Certifying the spin gap of the dication of [10]annulene in the Hubbard model

The neutral parent is C₁₀H₁₀, with the SMILES C1=CC=CC=CC=CC=C1. Its 10 carbons, numbered in that order, have one π orbital each, and the 10 bonds are 1–2–…–10 and 1–10. The Hamiltonian is H = −t Σ hᵢⱼ + U Σ nᵢ↑nᵢ↓, where hᵢⱼ = Σσ (c†ᵢσ cⱼσ + h.c.) hops along a bond. Here t = 1 and U = 3, so energies are in units of t.

For eight π electrons in this finite lattice model, E(S) is the lowest energy with total spin S. Which spin lies lowest, and by how much?

Bounds are rounded outwards (lower ones down, upper ones up). Gaps and ratios come from the rounded numbers.

The Hückel levels are ±2, ±1.618 (twice) and ±0.618 (twice), so eight free electrons leave an open shell, with two in the two orbitals at −0.618. The table has the first four of the five possible spins.

S | multiplets | free electrons | E(S) ≤ (Lanczos vector)
0 | 13,860 | −11.71 | −8.230
1 | 20,790 | −11.71 | −8.339
2 | 8,250 | −9.47 | −6.853
3 | 1,155 | −7.24 | −5.668

The trial states suggest Δ = E(0) − E(1) ≈ 0.109, but a positive lower bound on Δ needs a lower bound on E(0) above −8.339. We minimize ⟨H⟩ over moments for which ⟨A†B⟩ is a positive semidefinite matrix, and verify the dual solution in interval arithmetic. The sector enters as ⟨A†Z⟩ = 0 for Z = Σnᵢ − 8 and the total Sᶻ − S and S⁺, which annihilate a multiplet's top state. Moments are averaged over the 20 permutations of the atoms that preserve H. Rung 0 draws A and B from 1, cᵢσ, nᵢ, nᵢ↑nᵢ↓, cᵢ↑cᵢ↓ and the spins Sᵢ, and each later rung adds a family, all together with adjoints, spin-rotated images and i ↔ j.

rung | added | moments | seconds | E(0) ≥ | E(1) ≥ | Δ ≥ | Δ ≤
0 | – | 32 and 53 | 0.2 | −11.709 | −11.709 | −3.370 | 3.479
1 | nᵢ↓cᵢ↑ on the 10 atoms | 42 and 73 | 0.3 | −9.447 | −9.100 | −1.108 | 0.870
2 | Sᶻᵢcⱼ↑ + S⁻ᵢcⱼ↓ on the 10 bonds | 72 and 134 | 0.6 | −8.857 | −8.672 | −0.518 | 0.442
3 | Sᶻᵢcₖ↑ + S⁻ᵢcₖ↓ on the 10 pairs i, k two bonds apart | 117 and 231 | 1.2 | −8.781 | −8.605 | −0.442 | 0.375
4 | c†ⱼ↓cᵢ↑cᵢ↓ on the 10 bonds | 174 and 347 | 1.7 | −8.774 | −8.579 | −0.435 | 0.349
5 | c†ᵢσ cⱼσ′ and cᵢσ cⱼσ′ on the 10 bonds | 210 and 432 | 2.4 | −8.743 | −8.538 | −0.404 | 0.308
6 | nᵢcⱼ↑ on the 10 bonds | 280 and 572 | 4.6 | −8.683 | −8.479 | −0.344 | 0.249
7 | the spin-½ parts of c†cc, one factor per atom, on the 10 connected triples | 550 and 1134 | 36 | −8.538 | −8.416 | −0.199 | 0.186

No rung proves Δ > 0: the last leaves 0.308 between the bounds on E(0), which is 2.8 times the expected gap. The differences of each rung's two lower bounds, −0.347, −0.185, −0.176, −0.195, −0.205, −0.204 and −0.122 from rung 1 on, are only estimates, and rungs 1, 2, 3, 4, 5, 6 and 7 have the sign opposite to the trial states'.

Fixing Sᶻ = 0 alone could never prove this order, since the triplet has such a component too. At rung 7 the bound with no condition on the spin is −8.539, against −8.538 for S = 0.

Some uncertified moments at rung 7, beside the symmetry-averaged trial states', are:

moment | S = 0, optimum | S = 0, trial | S = 1, optimum | S = 1, trial
⟨Sᶻ₁⟩ | 0.000 | 0.000 | 0.100 | 0.100
⟨h₁₂⟩ | 1.067 | 1.058 | 1.062 | 1.069
electrons per orbital at −2.000 | 1.898 | 1.903 | 1.908 | 1.904
electrons per orbital at −1.618 | 1.890 | 1.885 | 1.870 | 1.887
electrons per orbital at −0.618 | 0.992 | 0.960 | 0.987 | 0.985
electrons per orbital at 0.618 | 0.057 | 0.087 | 0.088 | 0.077

For other values of U the first rungs give these lower bounds on Δ.

U | E(1) ≤ | E(0) ≤ | difference | rung 1 | rung 2 | rung 3 | rung 4 | rung 5 | rung 6 | rung 7
1 | −10.339 | −10.267 | 0.072 | −0.393 | −0.182 | −0.143 | −0.142 | −0.136 | −0.124 | −0.052
2 | −9.224 | −9.123 | 0.101 | −0.772 | −0.361 | −0.297 | −0.293 | −0.276 | −0.243 | −0.124
4 | −7.647 | −7.538 | 0.109 | −1.386 | −0.642 | −0.559 | −0.551 | −0.506 | −0.419 | −0.261
8 | −6.076 | −5.967 | 0.109 | −2.003 | −0.889 | −0.774 | −0.751 | −0.703 | −0.512 | −0.362
16 | −5.006 | −4.909 | 0.097 | −2.381 | −1.025 | −0.827 | −0.796 | −0.781 | −0.434 | −0.347